Onsager's bound for 55 line charges in a round harmonic trap

55 classical line charges (or point vortices) move in a plane: 25 of kind A (charge q = 1, stiffness s = 1) and 30 of kind B (charge q = 1, stiffness s = 6). A pair at distance r has the energy −qq′ ln r, and the trap gives each particle qsρ²/2, where ρ is its distance from the centre. Enclose the lowest energy E₀.

Bounds are rounded outwards (lower ones down, upper ones up). Percentage gaps come from the printed bounds.

Onsager's idea is to smear each charge over a disc of radius a. By Newton's theorem that can only lower the repulsions, and it adds the self-energy q²(1/8 − ½ ln a). The result is a charged fluid, whose energy is convex in its density, so it can't lie below the fluid's equilibrium.

The fluid. A layer that encloses the charge y balances at ρ² = y/s, and adds (y/2)(1 − ln(y/s)) per unit charge, whose integral is y²(3/8 − ¼ ln(y/s)). Stiffer kinds lie inside, with empty gaps between them.
kind | y | ρ | energy
B | 0 to 30 | 0 to 2.236 | −24.62353
A | 30 to 55 | 5.477 to 7.416 | −1468.40131
The total is −1493.02484.

Smearing also raises a particle's trap energy by (1/4)qsa². The two costs are least at a² = q/s, when the disc has the fluid's density, and then total q²(3/8 − ½ ln a). The table uses the unrounded a.
kind | a | cost each | cost in all
A | 1 | 0.375 | 9.37500
B | 0.4082 | 0.8229399 | 24.68820
Subtracting 34.06320 gives E₀ ≥ −1527.089.

The best of 300 numerical descents gives −1527.089 ≤ E₀ ≤ −1526.667. Its particles lie at these ρ:
kind | fluid | crystal | 2a | median distance to the nearest particle of any kind
A | 5.48–7.42 | 25 at 6.48 | 2.00 | 1.62
B | 0.00–2.24 | 4 at 0.50–0.51, 10 at 1.14–1.24, 16 at 1.87–1.93 | 0.82 | 0.72

Overlapping discs account for 24.2% of the gap (uncertified, from unrounded values): 25 AA pairs within 2.00, the closest at 1.62 (19.3%) and 54 BB pairs within 0.82, the closest at 0.69 (4.9%). The rest is the smeared crystal's energy above the fluid's. Relative to Σq² = 55, the gap is 0.77%. Other shapes, each at its best size, do no better:
smearing | lower bound | gap
hollow rings | −1529.75 | 5.6%
Gaussian clouds | −1528.15 | 2.7%
discs of one radius, 0.518 | −1531.75 | 9.2%